11 + 2 + 4 unequal charges on the sphere S² with the long-range repulsion −r

17 classical particles lie on the unit sphere in ℝ³: 11 of kind A with charge q = 1, 2 of kind B with charge q = 2 and 4 of kind C with charge q = 3. A pair at chord distance r has the energy qq′ times −r. Enclose the lowest total energy E₀.

Bounds are rounded outwards (lower ones down, upper ones up). Unless stated otherwise, gaps come from the printed bounds.

With t = x·y = 1 − r²/2, two unit charges have f(t) = −(2 − 2t)^(1/2). The zonal polynomials of S² are P₁ = t, P₂ = (3t² − 1)/2, P₃ = (5t³ − 3t)/2, P₄ = (35t⁴ − 30t² + 3)/8, … By the addition theorem, Σ_ij z_i z_j P_k(t_ij) ≥ 0 for any weights z.

First take z = q. Then any h = Σ c_k P_k ≤ f with c₁, c₂, … ≥ 0 gives E₀ ≥ [729c₀ − 55h(1)]/2, as Σq = 27 and Σq² = 55. That is the Delsarte–Yudin problem for M = 729/55 ≈ 13.255 equal particles. If their low multipoles vanished, a particle's partners would have Σ t^j = M⟨t^j⟩ − 1, with the uniform average ⟨t^j⟩, that is −1, 3.4182, −1, 1.6509, −1, 0.8935, … The best h of degree m touches f at the nodes t of their Gauss or Radau rule, with weights w, and proves 27.5 Σ w f. The table uses the unrounded t and w.
m | t (w) | f(t) | lower bound
1 | −0.082 (12.25) | −1.471 | −495.7
2 | −1 (2.99), 0.215 (9.26) | −2.000, −1.253 | −483.73
3 | −0.631 (5.82), 0.414 (6.44) | −1.806, −1.082 | −480.47
4 | −1 (1.19), −0.414 (5.74), 0.483 (5.32) | −2.000, −1.682, −1.017 | −479.893
5 | −0.884 (2.1), −0.320 (5.14), 0.499 (5.02) | −1.941, −1.625, −1.001 | −479.822

A single h touches f at the same t for all pairs, whatever their charges. Instead give pairs of the kinds a and b their own h_ab = c_ab + Σ G_k[a, b] P_k ≤ f. If the matrices G_k are positive semidefinite, each multipole term T_k = ½ Σ_ij q_i q_j G_k[a_i, a_j] P_k(t_ij) is nonnegative, and E is a constant plus Σ_pairs qq′(f − h_ab) + Σ T_k. A certificate of degree 3, checked in interval arithmetic, is
h_AA = −1.34781 + 0.7756 P₁ + 0.1507 P₂ + 0.0505 P₃
h_AB = −1.34831 + 0.7685 P₁ + 0.1438 P₂ + 0.0411 P₃
h_AC = −1.35003 + 0.7602 P₁ + 0.1347 P₂ + 0.033 P₃
h_BB = −1.34964 + 0.7617 P₁ + 0.1373 P₂ + 0.0337 P₃
h_BC = −1.35199 + 0.7534 P₁ + 0.1286 P₂ + 0.027 P₃
h_CC = −1.35489 + 0.7453 P₁ + 0.1205 P₂ + 0.0217 P₃
The G_k pass an exact positivity test, with determinants 1.6×10⁻⁸, 6.0×10⁻¹⁰, 6.9×10⁻¹⁰. The constant is qq′c_ab for each pair, less ½q² Σ_k G_k[a, a] for each particle:
E₀ ≥ 55 × (−1.34781) + 44 × (−1.34831) + 132 × (−1.35003) + 4 × (−1.34964) + 48 × (−1.35199) + 54 × (−1.35489) − 5.5 × 0.9768 − 4 × 0.9327 − 18 × 0.8875 = −480.19549.

Semidefinite programs give the best certificates. The middle columns are the dual optimum's nearest shell with at least 0.05 partners, as t (partners), and are uncertified.
degree | A around A | A around B | A around C | B around B | B around C | C around C | lower bound | seconds
1 | 0.006 (10) | −0.034 (11) | −0.08 (11) | −0.077 (1) | −0.124 (2) | −0.174 (3) | −495.5 | 0.09
2 | 0.339 (8.22) | 0.28 (8.35) | 0.212 (7.61) | 0.218 (1) | 0.147 (1.43) | 0.072 (2.66) | −483.52 | 0.1
3 | 0.575 (6.33) | 0.499 (4.8) | 0.394 (4.81) | 0.421 (0.71) | 0.316 (1.24) | 0.214 (2.13) | −480.184 | 0.2
5 | 0.737 (3.8) | 0.605 (3.97) | 0.456 (3.89) | 0.485 (1) | 0.352 (0.75) | 0.228 (2.47) | −479.367 | 0.3
7 | 0.754 (3.88) | 0.617 (3.38) | 0.504 (2.04) | 0.484 (0.58) | 0.376 (0.98) | 0.268 (2.68) | −479.2725 | 0.5
12 | 0.755 (4.03) | 0.633 (2.46) | 0.494 (1.94) | 0.507 (0.97) | 0.385 (0.97) | 0.272 (2.71) | −479.2667 | 0.9
20 | 0.756 (4.02) | 0.633 (2.52) | 0.493 (1.93) | 0.506 (0.91) | 0.385 (0.98) | 0.273 (2.71) | −479.2664 | 1.3

The best of 800 numerical descents (point group Cs) has its nearest pairs in these ranges (up to four in a row).
pairs | t (partners) | energy of all such pairs
A around A | 0.78 to 0.72 (3.82), 0.63 (0.18), 0.47 (0.18), 0.37 to 0.33 (0.91) | −60.92172
A around B | 0.65 to 0.62 (2), 0.11 to 0.09 (2), −0.05 (1), −0.46 (2) | −66.98666
A around C | 0.52 to 0.47 (2.25), 0.004 to −0.18 (3), −0.38 to −0.39 (1), −0.51 (0.5) | −206.51966
B around B | −0.51 (1) | −6.94701
B around C | 0.4 to 0.39 (1.5), −0.65 (0.5) | −61.41736
C around C | 0.27 to 0.26 (2), −0.66 (1) | −76.45811
So −479.2664 ≤ E₀ ≤ −479.2505. Relative to the correlation energy (the 29.92 saved over random positions), the gap is 1.9% with a single h of degree 5, and with matrices 54% at degree 1, 14% at 2, 3.1% at 3, 0.39% at 5, 0.074% at 7, 0.054% at 12 and 0.053% at 20.

From unrounded values, the last gap comes from T₃ (26%), T₂ (21%), T₈ (12%), f − h on AC pairs (9%) and other terms, each no larger (32% in all). In the degree-20 certificate, the top eigenvectors of G₁, G₂, …, times the charges, weight a C 2.93, 2.57, 1.91, 0.99 times as much as an A, against the charge ratio 3.